The saturation field of the Hubbard model on the lattice of corner-sharing octahedra

Spin-½ electrons move on an infinite three-dimensional lattice with sites A, B and C in each cell. Each cell's bonds, with the far end's cell offset in brackets, are A–B, A–C, B–C, A–B(1,0,0), A–C(1,0,0), B–A(0,1,0), B–C(0,1,0), C–A(0,0,1), C–B(0,0,1), A–C(1,0,−1), A–B(1,−1,0), B–C(0,1,−1). Each site has eight bonds.

  H = −Σ_bonds t T_ij + Σ_sites U d_i,

with T_ij = Σ_σ (c†_iσ c_jσ + h.c.), n_i = n_i↑ + n_i↓ and d_i = n_i↑ n_i↓. Here t = 1 and U = 5. There is n = 1 electron per site. A field adds −ω times the total Sᶻ. What is the least ω = ω_c at which the state with all spins up is a ground state?

Bounds are rounded outwards (lower ones down, upper ones up), and Lanczos's values of Δ up. Percentages come from the printed bounds.

A lower bound on ω_c. The polarized state cannot hop, and is an eigenstate of H with energy 0 per site. If one flipped spin changes H by Δ, a dilute gas of them wins for ω < −Δ. Apply 3 S⁻_A − 2 S⁻_B − S⁻_C, summed over the cells R with phase exp(ik·R) at k = (0, 0, 0). Lanczos's recursion from this state has the diagonal elements 0, 5, 5, 5, 5 and squared couplings 24, 42, 575/21, ≈46.049. Numbers marked ≈ are rounded from exact fractions, which the later steps use. Two vectors give Δ = 2.5 − √(6.25 + 24) ≤ −3.0000, and further ones −4.5970, −5.2013 and −5.7143.
A larger basis has every configuration, up to translation, that H reaches in a few steps from a flip within one site. With 117 of them, the lowest Δ is about −4.878 at k = (0, 0, 0), −4.860 at (0, 0, π/2), −4.843 at (0, 0, π), −4.407 at (0, π, π/2), −3.583 at (0, π, π), −3.531 at (2π/3, 2π/3, 2π/3) and −2.820 at (π, π, π). At k = (0, 0, 0) the proved bounds are:
steps | configurations | ω_c is at least
1 | 27 | 3.4270
2 | 117 | 4.8777
3 | 321 | 5.6734
4 | 699 | 6.0763
The flip can also fall apart. A hole at k = (0, 0, 0) changes H by at most −4.0000, and a distant down electron at k = (0, 0, 0) by at most −3.0000, so ω_c ≥ 7, which is better.

An upper bound. Spread the terms of one cell of H − ωSᶻ − μ Σ n_i over equivalent places in a cluster operator h. The whole is then a positive sum of symmetric copies of h, so if all spins up is lowest in each, it is an exact ground state. The table has the least ω for which this was proved, with each type of term's total shared equally and with the shares optimized. All sites are equivalent. Sites are named by position, so B100 is site B of cell (1,0,0).
row | sites | bonds | equal weights | optimized | excess over 7 | seconds
(a) | A000 B000 | 1 | 13.695 | 13.695 | 96% | <0.1
(b) | A000 B000 C000 | 3 | 9.040 | 9.040 | 29% | <0.1
(c) | A011 B101 C110 A111 | 5 | 9.707 | 8.623 | 23% | 0.1
(d) | A011 B101 C110 A111 B111 | 8 | 9.308 | 8.355 | 19% | 0.2
(e) | A011 B101 C110 A111 B111 C111 | 12 | 8.168 | 8.168 | 17% | 0.7
(f) | A011 B011 B101 C110 A111 B111 C111 | 13 | 9.467 | 8.129 | 16% | 2
(g) | A011 B011 C011 B101 C110 B111 C111 | 11 | 9.976 | 8.064 | 15% | 2

Row (a), with sites numbered from 1 as listed, has bonds 12. At ω = 13.7 and μ = 1.168, take
  h = −12 T_12 + 15(d_1 + d_2)/2 − 3.504(n_1 + n_2)/2 − 41.1(Sᶻ_1 + Sᶻ_2)/2.
All spins up has −24.054. With Sᶻ lower by ½, 1, 3/2, … the lowest levels exceed that by about 0.03, 0.009, 20.58, 41.10. So ω_c ≤ 13.7. The table's 13.695 has a separate certificate, not shown, with less rounded coefficients.

Row (b) has bonds 12 13 23. At ω = 9.04 and μ = 1.509, take
  h = −12(T_12 + T_13 + T_23)/3 + 15(d_1 + d_2 + d_3)/3 − 4.527(n_1 + n_2 + n_3)/3 − 27.12(Sᶻ_1 + Sᶻ_2 + Sᶻ_3)/3.
All spins up has −18.087. The levels exceed that by about 0.01, 0.0007, 0.52, 9.04, 18.09, 27.12. So ω_c ≤ 9.04.

Row (d) has bonds 12 13 15 23 24 34 35 45. At ω = 8.36 and μ = 0.989, take
  h = −3.981(T_12 + T_15 + T_24 + T_45)/4 − 8.019(T_13 + T_23 + T_34 + T_35)/4 + 9.052(d_1 + d_2 + d_4 + d_5)/4 + 5.948 d_3 − 1.705(n_1 + n_2 + n_4 + n_5)/4 − 1.262 n_3 − 16.704(Sᶻ_1 + Sᶻ_2 + Sᶻ_4 + Sᶻ_5)/4 − 8.376 Sᶻ_3.
All spins up has −15.507. The levels exceed that by about 0.10, 0.003, 0.06, 2.17, 4.06, 6.23, 8.15, 12.07, 19.45, 25.08. So ω_c ≤ 8.36. The table's 8.355 has a separate certificate.

Row (e) has bonds 12 13 15 16 23 24 26 34 35 45 46 56. At ω = 8.17 and μ = 0.857, take
  h = −12(T_12 + T_13 + T_15 + T_16 + T_23 + T_24 + T_26 + T_34 + T_35 + T_45 + T_46 + T_56)/12 + 15(d_1 + d_2 + d_3 + d_4 + d_5 + d_6)/6 − 2.571(n_1 + n_2 + n_3 + n_4 + n_5 + n_6)/6 − 24.51(Sᶻ_1 + Sᶻ_2 + Sᶻ_3 + Sᶻ_4 + Sᶻ_5 + Sᶻ_6)/6.
All spins up has −14.826. The levels exceed that by about 0.11, 0.001, 0.002, 2.06, 3.98, 6.09, 8.07, 10.23, 12.26, 16.34, 20.54, 24.51. So ω_c ≤ 8.17. The table's 8.168 has a separate certificate.

Row (g) is best, and equal weights reach only 8.168. Result: 7 ≤ ω_c ≤ 8.064. So no larger complex can lie more than 1.064 per flip below the best of the trial states. The upper bound comes from row (g), by a separate certificate that is not shown.